Boundary terms in a cluster bound for the site-dependent Hubbard model on the diamond chain at n = 4/3

Spin-½ electrons move on an infinite one-dimensional lattice with sites A, B and C in each cell. Each cell's bonds, with the far end's cell offset in brackets, are A–B, A–C, B–A(1), C–A(1). Coordination numbers are 4 for A, and 2 for B and C.

  H = −Σ_bonds t T_ij + Σ_sites U d_i,

with T_ij = Σ_σ (c†_iσ c_jσ + h.c.), n_i = n_i↑ + n_i↓ and d_i = n_i↑ n_i↓. Here t = 1; U = 2 on A; U = 0 on B and C. There are n = 4/3 electrons per site, or 4 per cell, and e is the ground-state energy per site.

Take the cluster A0 B0 C0 A1 B1 C1, with sites numbered 1 to 6 in that order. Sites are named by position, so B1 is site B of cell 1. Which equalities between the means of equivalent operators raise its lower bound on e most, starting from equal weights?

Bounds are rounded outwards (lower ones down, upper ones up). Gaps and percentages come from the printed numbers.

Averaging a ground state over the lattice's symmetries keeps its energy and gives equivalent terms equal means. The equivalent sites are B ~ C. So if a cluster operator h has the same total coefficient, for each type of term, as one cell of H − μ Σ n_i, then 3e − 4μ = ⟨h⟩, which is at least the lowest level λ of h over all sectors of particle number and Sᶻ. Each bound has its own best μ, and a cluster's means refer to a mixture of the lowest states of h with the right density. The cluster has the bonds 12 13 24 34 45 46. Equal weights give
  h = −(2/3)(T_12 + T_13 + T_24 + T_34 + T_45 + T_46) + (d_1 + d_4) − μ[0.5(n_1 + n_2 + n_3 + n_4 + n_5 + n_6)],
and e ≥ −1.2853 at μ ≈ 0.0004. The largest sector has 400 states. Some of the means that should agree are (uncertified)
  d_1 0.111, d_4 0.145;
  T_12 1.222, T_24 0.641, T_45 1.221;
  n_1 0.757, n_4 0.819;
  n_2 1.583, n_5 1.629.

Upper bounds come from trial states. Uncorrelated sites, filled at random so as to minimize just the on-site terms, have energy 0. A Hartree–Fock state with no appreciable local spins and about equal densities on equivalent sites gives e ≤ −1.0851. Matrix-product states of bond dimension 16, 40 and 100 give e ≤ −1.0925, −1.0944 and −1.0947. A gap is the distance from a lower bound to −1.0947, relative to the energy 1.0947 gained over the uncorrelated sites.

If operators F and G are equivalent in the lattice, a multiple of F − G may be added to h, and the best one forces ⟨F⟩ = ⟨G⟩. Below, operators are averaged over the permutations generated by (2 3)(5 6). We write X_ij = Σ_σ (c†_iσ c_jσ + h.c.) n_i,−σ, Y_ij = Σ_σ (c†_iσ c_jσ + h.c.)(n_i,−σ − n_j,−σ)² and R_kij = c†_k↑ c†_k↓ (c_i↓ c_j↑ + c_j↓ c_i↑) + h.c. For the five types of operator whose means disagree most, among simple ones on up to three orbitals, imposing just the most violated relation gives
  n_5 T_46 − n_2 T_34, with mean 1.076: e ≥ −1.2239;
  n_2 T_46 − n_5 T_34, with mean 0.880: e ≥ −1.2462;
  n_2 T_45 − n_5 T_24, with mean 0.880: e ≥ −1.2462;
  n_2 n_3 n_4 − n_1 n_2 n_3, with mean 0.581: e ≥ −1.2722;
  T_12 − T_24, with mean 0.581: e ≥ −1.2284.
Each step below makes such trials and keeps the best, reoptimizing all coefficients. An arrow is a translation, and ~ another symmetry.
step | F | G | their sites | ⟨F⟩, ⟨G⟩ before | both after | lower bound | its rise as a share of the starting gap
1 | n_5 T_46 | n_2 T_34 | B1 A1 C1 ~ B0 C0 A1 | 2.222, 1.146 | 1.749 | −1.2239 | 32%
2 | n_4 n_5 n_6 | n_1 n_2 n_3 | A1 B1 C1 → A0 B0 C0 | 1.863, 1.220 | 1.603 | −1.2163 | 4.0%
3 | Y_56 | Y_23 | B1 C1 → B0 C0 | −0.226, −0.315 | −0.290 | −1.2144 | 1.0%
4 | n_2 d_4 | n_2 d_1 | B0 A1 ~ B0 A0 | 0.200, 0.143 | 0.177 | −1.2122 | 1.2%
5 | X_54 | X_24 | B1 A1 ~ B0 A1 | 0.812, 0.751 | 0.779 | −1.2098 | 1.3%
6 | X_12 | X_42 | A0 B0 ~ A1 B0 | 0.392, 0.372 | 0.381 | −1.2092 | 0.3%
7 | n_4 n_5 n_6 | n_2 n_3 n_4 | A1 B1 C1 ~ B0 C0 A1 | 1.603, 1.588 | 1.603 | −1.2092 | 0%
8 | R_524 | R_245 | B1 B0 A1 ~ B0 A1 B1 | 0.005, 0.001 | 0.003 | −1.2092 | 0%

Steps 1, 2, 3, 4, 5, 6, 7 and 8 bring in operators that h did not contain. Rounded to three decimals, the final certificate, at μ = 0.654, adds to h
  0.243(n_5 T_46 − n_2 T_34) + 0.015(n_4 n_5 n_6 − n_1 n_2 n_3) + 0.076(Y_56 − Y_23) + 0.359(n_2 d_4 − n_2 d_1) + 0.199(X_54 − X_24) + 0.158(X_12 − X_42) + 0.031(n_4 n_5 n_6 − n_2 n_3 n_4) + 0.019(R_524 − R_245).
With 0, 1, 2, … electrons the lowest levels are about 0.00, −1.85, −3.74, −4.51, −5.05, −5.55, −6.07, −6.17, −6.243, −6.09, −5.87, −4.35, −1.92. The proved minimum gives e ≥ [−6.2434 + 0.654 × 4]/3 ≥ −1.2092.

Optimizing the weights of H's terms imposes 5 relations and gives −1.2091. Whole families, with S_i the spin at i, P_ij = c†_i↑ c†_i↓ c_j↓ c_j↑ + h.c. and S_ij = ½ c†_i σ c_j + h.c. (σ being the Pauli matrices), add next to nothing to that. The trials were of d_i, T_ij, n_i n_j, S_i·S_j, P_ij, X_ij, Y_ij, n_i d_j, d_i d_j, n_k T_ij, S_k·S_ij, R_kij, d_k T_ij, n_k n_i n_j, n_k S_i·S_j and d_k S_i·S_j, alone and in combination.

The gap 0.1144 of the best bound splits among the terms of H by the difference of their uncertified means:
term | coefficient per site | mean in the bound | in the best trial state | part of the gap
d_i on A | 2/3 | 0.13577 | 0.10553 | −0.020
T_ij | −4/3 | 0.97469 | 0.87382 | 0.134

Result: −1.2091 ≤ e ≤ −1.0947, a gap of 10%. The lower bound comes from optimizing the weights of H's terms, by a separate certificate that is not shown.